Error bounds on the dipole moment μ_z of quartet LiC

LiC has a bond of 1.88 Å, with z pointing from Li to C. Ĥ is the Coulomb Hamiltonian of 5 electrons (4 more are frozen) in 8 orbitals: 3σ² 4σ¹ 1π² of Hartree–Fock (ROHF) in cc-pVTZ, and the 4 virtual combinations closest to the ANO-RCC-MB space. Its rounded integrals define a finite-basis problem, not the continuum one. Energies are in mEh, with totals counted from E(ROHF) = −45.194 Eh. The spin-averaged Fock levels are 3σ −608 (81% on C), 4σ −56 (98% on C), 1π −39 (90% on C), 5σ 15 (99% on Li), 2π 126 (90% on Li) and 6σ 244 (80% on Li). Percentages are uncertified weights of orbitals on atoms and, below, of vectors in excitations i → a of the ROHF determinant (only the largest are listed).

ψ is the lowest of 144 ⁴A₂ states (in C₂v), and A is the dipole moment μ_z, Σqz over all charges q, about the centre of nuclear charge (in D). Operators are projected on these states. Atomic orbitals are the valence ANO-RCC-MB functions, projected on the active orbitals and Löwdin-orthogonalized. Enclose ⟨A⟩ in ψ from the means E, a and standard deviations σ, Δ of Ĥ, A in trial states φ: configuration interaction truncated by excitation rank. A sharp floor under the second level may be used. Bounds are rounded outwards. Widths are taken from the printed bounds; other table entries, intermediate steps and diagnostics use unrounded values.

As an exception, ratios quoted in the text come from the printed numbers. Bounds on sin θ are rounded up, and the worst-case cos θ down.

The one-electron matrix of A has the rounded eigenvalues −5.59, −2.85 (×2), −1.22, 1.45, 6.16 (×2), 12.24, and the frozen electrons add 6.04. Filling the unrounded ones from either end with 4 up spins and 1 down spin gives A₋ = −12.1 ≤ A ≤ A₊ = 44.3. Shell by shell, ROHF gives 6.044 (frozen electrons) − 2×2.014 (3σ) − 3.537 (4σ) − 2×2.474 (1π) ≈ −6.47. The determinant's Δ² = 2×1.79² (1π → 2π) + 2.48² (3σ → 4σ) + 1.50² (4σ → 6σ) + 0.893² (4σ → 5σ) + 2×0.403² (3σ → 6σ) + … ≈ 4.00², and its σ² = 101² is 31% 3σ 1π → 2π 6σ, 18% 3σ² → 6σ² and 13% 3σ² → 1π 2π. The second ⁴A₂ level (84% 4σ → 5σ), rounded down, is β = 122. A verified Cholesky factorization of Ĥ − β plus a rank-one term proves that only ψ lies below it (this step needs the whole matrix, and is not timed below).

Write ψ = φ cos θ + χ sin θ, with χ ⊥ φ. Any admixture of levels above β adds to the spread of φ's energy, so (Temple, Eckart) tan θ ≤ σ/(β − E), which for CIS is 99.34/(122 + 1.1): at worst, sin θ = 0.629 and cos θ = 0.7774. If B ⪰ 0 has mean b in φ, Cauchy–Schwarz gives ⟨B⟩ ≥ ⟨ψ|B|φ⟩²/b ≥ (b cos θ − Δ sin θ)²/b for a positive bracket (Weinhold). Here a = −6.52 and Δ = 4.008. For B = A + 12.1 the bracket is 5.58×0.7774 − 4.008×0.629 = 1.82, so ⟨A⟩ ≥ −12.1 + 1.82²/5.58 ≈ −11.6. For B = 44.3 − A the bracket is 50.82×0.7774 − 4.008×0.629 = 36.99, so ⟨A⟩ ≤ 44.3 − 36.99²/50.82 ≈ 17.4.

The same steps for each trial state, with the milliseconds taken to find it, give:
φ | dimension | ms | E | σ | a | Δ | sin θ ≤ | lower | upper
ROHF | 1 | <0.1 | 0.0 | 101 | −6.47 | 4.00 | 0.638 | −11.6 | 18.0
CIS | 14 | 0.1 | −1.1 | 99.3 | −6.52 | 4.01 | 0.629 | −11.6 | 17.4
CISD | 59 | 0.3 | −12.9 | 30.0 | −5.97 | 4.23 | 0.217 | −8.0 | −1.8
CISDT | 116 | 0.5 | −13.5 | 1.82 | −5.99 | 4.18 | 0.0135 | −6.11 | −5.86
CISDTQ | 142 | 0.7 | −13.5 | 0.747 | −5.989 | 4.18 | 0.00552 | −6.036 | −5.941

The ROHF value, −6.4702, is first excluded by CISDT, and CISDTQ proves that correlation in this space raises ⟨A⟩ by 0.434 to 0.530 D. ⟨A⟩ is negative, as CISD is the first to prove, so that the C end is the negative one. The width at CISDTQ is 20% of 0.481, the distance from ROHF's −6.470 to the uncertified true −5.989.

Diagonalization (uncertified) gives E₀ = −13.55 and ⟨A⟩ = −5.9888, and locates the slack. For some of the trial states, the table compares the bound on sin θ that an exact E₀ would allow with the true value, and then shows what the error χ is made of and how much it changes ⟨A⟩:
φ | E − E₀ | Eckart's √((E − E₀)/(β − E₀)) | true sin θ | χ | unsigned cosine of χ and (A − a)φ | linear term, sin 2θ ⟨χ, Aφ⟩ | ⟨A⟩ − a
CIS | 12 | 0.31 | 0.15 | 77% doubles | 0.32 | 0.37 | 0.53
CISD | 0.61 | 0.068 | 0.023 | 85% triples | 0.12 | −0.023 | −0.016
CISDT | 0.0014 | 0.0033 | 0.00081 | 87% quadruples | 0.064 | 0.00043 | 0.00044
CISDTQ | 0.00017 | 0.0012 | 0.00023 | 95% 5-fold excitations | 0.015 | 2.8×10⁻⁵ | 3.0×10⁻⁵

At CISD, the bound on sin θ is 9.4 times the truth: it allows for an error only 136 above E₀, while the root-mean-square excitation is 1280. For CISD, (A − a)φ is 91% singles and χ mainly triples, and taking the two as parallel overstates the linear term 8.3-fold.

With CISDTQ's sin θ ≤ 0.00552, other observables are bounded too:
observable | range | ROHF | a | Δ | lower | upper
local spin of C, S² of the electrons in its valence atomic orbitals | [0, 6] | 3.604 | 3.628 | 1.44 | 3.611 | 3.644
occupation of 5σ, the number of electrons in that orbital | [0, 2] | 0 | 0.0032 | 0.0577 | 0.0026 | 0.0040

Varying Li–C, with new orbitals, CISDTQ gives:
Li–C | β − E | σ | sin θ ≤ | range | a | Δ | lower | upper
1.60 Å | 147 | 0.723 | 0.00492 | [−11.2, 39.3] | −5.153 | 3.78 | −5.191 | −5.115
1.88 Å | 136 | 0.747 | 0.00552 | [−12.1, 44.3] | −5.989 | 4.18 | −6.036 | −5.941
2.20 Å | 113 | 0.663 | 0.00586 | [−13.4, 50.3] | −6.99 | 4.71 | −7.05 | −6.93
2.50 Å | 91 | 0.542 | 0.00595 | [−14.7, 55.8] | −7.82 | 5.29 | −7.89 | −7.75
3.00 Å | 59 | 0.428 | 0.00722 | [−16.9, 65] | −8.06 | 6.73 | −8.17 | −7.96

So ⟨A⟩ falls at each step from 1.60 Å to 3.00 Å.